The spinless Salpeter equation for two quarks of mass 0.25 GeV in the Debye-screened Cornell potential

In the continuum in three dimensions (ħ = c = 1, r in GeV⁻¹), H = 2√(p² + 0.0625) + V(r), with V = −0.5e^(−0.2r)/r + (1 − e^(−0.2r)). Bound the lowest level E for ℓ = 0 and 1. Gaps are relative to the binding energy below 1.5.

Bounds are rounded outwards (lower ones down, upper ones up). Gaps and other percentages come from the printed numbers.

Two local substitutes for the root give lower bounds. One is Herbst's inequality, which in the sector ℓ is |p| ≥ C/r with C = 2Γ(ℓ/2 + 1)²/Γ(ℓ/2 + ½)². It's applied after √(p² + 0.0625) ≥ s|p| + 0.25√(1 − s²) for any s in [0, 1]. The other uses that the square root is operator monotone: for any φ(r), 0.0625 + p² ≥ M = 0.0625 + φ′ + (2ℓ + 2)φ/r − φ², so H ≥ V + 2√M if M ≥ 0. From above, the root lies below each tangent (0.0625 + p² + μ²)/(2μ), which gives a Schrödinger operator, and Ritz's method can take it exactly in momentum space. All bounds are proved in interval arithmetic. Brackets show the gap to the best bound on the other side.

For ℓ = 0, where the binding energy is about 0.273 (uncertified):
- With C = 2/π and s = 0.79, V + 1.58C/r ≥ 0.665, with its minimum at r ≈ 2.0, and the mass adds about 0.3066, so E ≥ 0.971 (94%).
- φ = 0.5/r gives M = 0.25/r² + 0.0625 and E ≥ 0.845 (140%), tightest at r ≈ 1.5.
- φ = 0.25/r + 0.133r e^(−0.2r) gives M = 0.1875/r² + 0.0625 + 0.3325e^(−0.2r) − 0.0266r e^(−0.2r) − 0.017689r²e^(−0.4r) and E ≥ 1.169 (21%), tightest at r ≈ 1.0 and 5.7.
- φ = 0.1/r + 0.038r e^(−0.2r) + 0.2282r/(0.5 + r) gives M = 0.09/r² + 0.0625 + 0.1064e^(−0.2r) − 0.0076r e^(−0.2r) + 0.63896/(0.5 + r) − 0.001444r²e^(−0.4r) − 0.0173432r²e^(−0.2r)/(0.5 + r) − 0.2282r/(0.5 + r)² − 0.05207524r²/(0.5 + r)² and E ≥ 1.203 (8.9%), tightest at r ≈ 0.31, 3.9 and ∞.
- The best φ solves a Klein–Gordon problem: a validated node count shows 0.0625 + p² ≥ max(1.211 − V, 0)²/4, so E ≥ 1.211 (6.0%).
- The nonrelativistic tangent μ = 0.25 adds 0.5 to the level of p²/0.25 + V, at most 0.8112, so E ≤ 1.312 (37%).
- The tangent μ = 0.39 adds about 0.5503 to the level of p²/0.39 + V, at most 0.7167, so E ≤ 1.267 (21%).
- The radial function e^(−0.35r) has ⟨V⟩ = 12353/29160 ≈ 0.4236 and ⟨p²⟩ = 0.1225, so Jensen's inequality would put its kinetic term below 0.8603. Its momentum density, ∝ p²/(p² + 0.1225)⁴, gives about 0.8042, so E ≤ 1.228 (6.2%).
- Polynomials of 4, 6 and 8 terms times e^(−0.8r) give E ≤ 1.23293, 1.22784 and 1.22727 (1.3 s).
So 1.211 ≤ E ≤ 1.22727, a gap of 6.0%. The last Ritz step gained 3.5% of that.

For ℓ = 1, where the binding energy is about 0.0154 (uncertified):
- With C = π/2 and s = 0.65, V + 1.3C/r ≥ 1, with its minimum at r → ∞, and the mass adds about 0.37997, so E ≥ 1.379 (686%).
- φ = 0.54/r + 3.5r/(100 + r²) gives M = 1.3284/r² + 0.0625 + 13.72/(100 + r²) − 19.25r²/(100 + r²)² and E ≥ 1.4756 (59%), tightest at r ≈ 4.2 and 13.
- φ = 0.021/r + 1.7r/(100 + r²) + 4.07/(20 + r) gives M = 0.062559/r² + 0.0625 + 16.10906/(r(20 + r)) + 8.4286/(100 + r²) − 20.6349/(20 + r)² − 13.838r/((20 + r)(100 + r²)) − 6.29r²/(100 + r²)² and E ≥ 1.4808 (25%), tightest at r ≈ 4.7 and 13.
- φ = 0.5/r + 0.97r/(100 + r²) + 5.798/(20 + r) − 0.7035r/(0.25 + r²) gives E ≥ 1.4824 (15%), tightest at r ≈ 5.6 and 16.
- The best φ gives E ≥ 1.4829 (11%).
- The tangent μ = 0.311 adds about 0.51196 to the level of p²/0.311 + V, at most 0.98587, so E ≤ 1.4979 (97%).
- The radial function r e^(−0.23r) has ⟨V⟩ ≈ 0.82197 and ⟨p²⟩ = 0.0529, so Jensen's inequality would put its kinetic term below 0.67942. Its momentum density, ∝ p⁴/(p² + 0.0529)⁶, gives about 0.66524, so E ≤ 1.4873 (29%).
- Polynomials of 4, 6 and 8 terms times r e^(−0.25r) give E ≤ 1.484789, 1.484661 and 1.484650 (1.4 s).
So 1.4829 ≤ E ≤ 1.484650, a gap of 11%. The last Ritz step gained 0.63% of that.

The step from ℓ = 0 to ℓ = 1 is therefore between 0.255 and 0.274 GeV.